A Robin wall in a quadratic-plus-quartic potential

(a) A particle on x > 0, with ψ′(0) = −ψ(0), has H = −d²/dx² + V with V = 2x⁴ − 4x² (ħ²/2m = 1). Enclose its lowest energy E₀.
(b) A particle on x > 0, with ψ′(0) = −(3/2)ψ(0), has H = −d²/dx² + V with V = 2x⁴ − 4x² (ħ²/2m = 1). Enclose its lowest energy E₀.
(c) A particle on x > 0, with ψ′(0) = −2ψ(0), has H = −d²/dx² + V with V = 2x⁴ − 4x² (ħ²/2m = 1). Enclose its lowest energy E₀.

Bounds are rounded outwards (lower ones down, upper ones up). Gaps and percentages come from the rounded numbers as printed.

(a) The energy is ∫(ψ′² + Vψ²) − ψ(0)². Completing the square with any W gives ∫((ψ′ + Wψ)² + Uψ²), with U = V + W′ − W², plus a boundary term. The boundary term is (W(0) − 1)ψ(0)², so W(0) = 1 gives E₀ ≥ inf U.

For W = 1, U = 2x⁴ − 4x² − 1, and
  U + 3 = 2x⁴ − 4x² + 2 = 2(x² − 1)² ≥ 0
so E₀ ≥ −3.

With W = 1 + ax + bx², inf U is largest near a = −1.00 and b = 1.00. For W = 1 − x + x², U = 2x⁴ − 4x² + 2x − 1 − (x⁴ − 2x³ + 3x² − 2x + 1), and
  U + 2 = x⁴ + 2x³ − 7x² + 4x = x(x − 1)²(x + 4) ≥ 0
so E₀ ≥ −2.

Upper bound. In this form of the energy a trial state needs no condition at 0. Take ψ = (1 + x)φ with φ = e^(−2x), so that ψ′/φ = −2x − 1. Averaging over the normalized φ², ⟨xⁿ⁺¹⟩/⟨xⁿ⟩ = (n + 1)/4, so ⟨x⟩ = 1/4, ⟨x²⟩ = 1/8, ⟨x³⟩ = 3/32, ⟨x⁴⟩ = 3/32, ⟨x⁵⟩ = 15/128 and ⟨x⁶⟩ = 45/256. Then
  norm = ⟨x² + 2x + 1⟩ = 1/8 + 1/2 + 1 = 13/8
  kinetic = ⟨4x² + 4x + 1⟩ = 1/2 + 1 + 1 = 5/2
  potential = ⟨2x⁶ + 4x⁵ − 2x⁴ − 8x³ − 4x²⟩ = 45/128 + 15/32 − 3/16 − 3/4 − 1/2 = −79/128
Also ψ(0)²/∫φ² = 4, so E₀ ≤ (5/2 − 79/128 − 4)/(13/8) = −271/208 < −1.30.

Take ψ = (1 + 2x + 4x²)φ with φ = e^(−3x), so that ψ′/φ = −12x² + 2x − 1. Averaging over the normalized φ², ⟨xⁿ⁺¹⟩/⟨xⁿ⟩ = (n + 1)/6, so ⟨x⟩ = 1/6, ⟨x²⟩ = 1/18, ⟨x³⟩ = 1/36, ⟨x⁴⟩ = 1/54, ⟨x⁵⟩ = 5/324, ⟨x⁶⟩ = 5/324, ⟨x⁷⟩ = 35/1944 and ⟨x⁸⟩ = 35/1458. Then
  norm = ⟨16x⁴ + 16x³ + 12x² + 4x + 1⟩ = 8/27 + 4/9 + 2/3 + 2/3 + 1 = 83/27
  kinetic = ⟨144x⁴ − 48x³ + 28x² − 4x + 1⟩ = 8/3 − 4/3 + 14/9 − 2/3 + 1 = 29/9
  potential = ⟨32x⁸ + 32x⁷ − 40x⁶ − 56x⁵ − 46x⁴ − 16x³ − 4x²⟩ = 560/729 + 140/243 − 50/81 − 70/81 − 23/27 − 4/9 − 2/9 = −1207/729
Also ψ(0)²/∫φ² = 6, so E₀ ≤ (29/9 − 1207/729 − 6)/(83/27) = −3232/2241 < −1.44.

So −2.00 ≤ E₀ ≤ −1.44, a gap of 38% of the height above the sum of min V and the bare contact level (1.46). Numerically (uncertified) E₀ ≈ −1.544. On the same scale the lower bounds −3.00 and −2.00 miss it by 100% and 31%, and the upper bounds −1.30 and −1.44 by 17% and 7.1%.

(b) The energy is ∫(ψ′² + Vψ²) − (3/2)ψ(0)². The boundary term is (W(0) − 3/2)ψ(0)², so W(0) = 3/2 gives E₀ ≥ inf U.

For W = 3/2, U = 2x⁴ − 4x² − 9/4, and
  U + 17/4 = 2x⁴ − 4x² + 2 = 2(x² − 1)² ≥ 0
so E₀ ≥ −17/4 = −4.25.

With W = 3/2 + ax, inf U is largest near a = −1.04. For W = 3/2 − x, U = 2x⁴ − 4x² − 1 − (x² − 3x + 9/4), and
  U + 33/10 = 2x⁴ − 5x² + 3x + 1/20 = x(x − 11/12)²(2x + 11/3) + (1/24)(x − 1)² + x/432 + 1/120 ≥ 0
so E₀ ≥ −33/10 = −3.3.

Upper bound. Take ψ = (1 + x/2)φ with φ = e^(−2x), so that ψ′/φ = −x − 3/2. Averaging over the normalized φ², ⟨xⁿ⁺¹⟩/⟨xⁿ⟩ = (n + 1)/4, so ⟨x⟩ = 1/4, ⟨x²⟩ = 1/8, ⟨x³⟩ = 3/32, ⟨x⁴⟩ = 3/32, ⟨x⁵⟩ = 15/128 and ⟨x⁶⟩ = 45/256. Then
  norm = ⟨x²/4 + x + 1⟩ = 1/32 + 1/4 + 1 = 41/32
  kinetic = ⟨x² + 3x + 9/4⟩ = 1/8 + 3/4 + 9/4 = 25/8
  potential = ⟨x⁶/2 + 2x⁵ + x⁴ − 4x³ − 4x²⟩ = 45/512 + 15/64 + 3/32 − 3/8 − 1/2 = −235/512
Also ψ(0)²/∫φ² = 4, so E₀ ≤ (25/8 − 235/512 − 6)/(41/32) = −1707/656 < −2.60.

So −3.30 ≤ E₀ ≤ −2.60, a gap of 45% of the height above the sum of min V and the bare contact level (1.54). Numerically (uncertified) E₀ ≈ −2.707. On the same scale the lower bounds −4.25 and −3.30 miss it by 100% and 39%, and the upper by 6.9%.

(c) The energy is ∫(ψ′² + Vψ²) − 2ψ(0)². The boundary term is (W(0) − 2)ψ(0)², so W(0) = 2 gives E₀ ≥ inf U.

For W = 2, U = 2x⁴ − 4x² − 4, and
  U + 6 = 2x⁴ − 4x² + 2 = 2(x² − 1)² ≥ 0
so E₀ ≥ −6.

With W = 2 + ax, inf U is largest near a = −0.626. For W = 2 − 2x/3, U = 2x⁴ − 4x² − 2/3 − (4x²/9 − 8x/3 + 4), and
  U + 14/3 = 2x⁴ − 40x²/9 + 8x/3 = 2x²(x − 1)² + 4x(x − 29/36)² + 23x/324 ≥ 0
so E₀ ≥ −14/3 > −4.67.

Upper bound. Take ψ = φ = e^(−2x), so that ψ′/φ = −2. Averaging over the normalized φ², ⟨xⁿ⁺¹⟩/⟨xⁿ⟩ = (n + 1)/4, so ⟨x²⟩ = 1/8 and ⟨x⁴⟩ = 3/32. Then
  kinetic = 4
  potential = ⟨2x⁴ − 4x²⟩ = 3/16 − 1/2 = −5/16
Also ψ(0)²/∫φ² = 4, so E₀ ≤ (4 − 5/16 − 8) = −69/16 < −4.31.

So −4.67 ≤ E₀ ≤ −4.31, a gap of 22% of the height above the sum of min V and the bare contact level (1.65). Numerically (uncertified) E₀ ≈ −4.347. On the same scale the lower bounds −6.00 and −4.67 miss it by 100% and 20%, and the upper by 2.2%.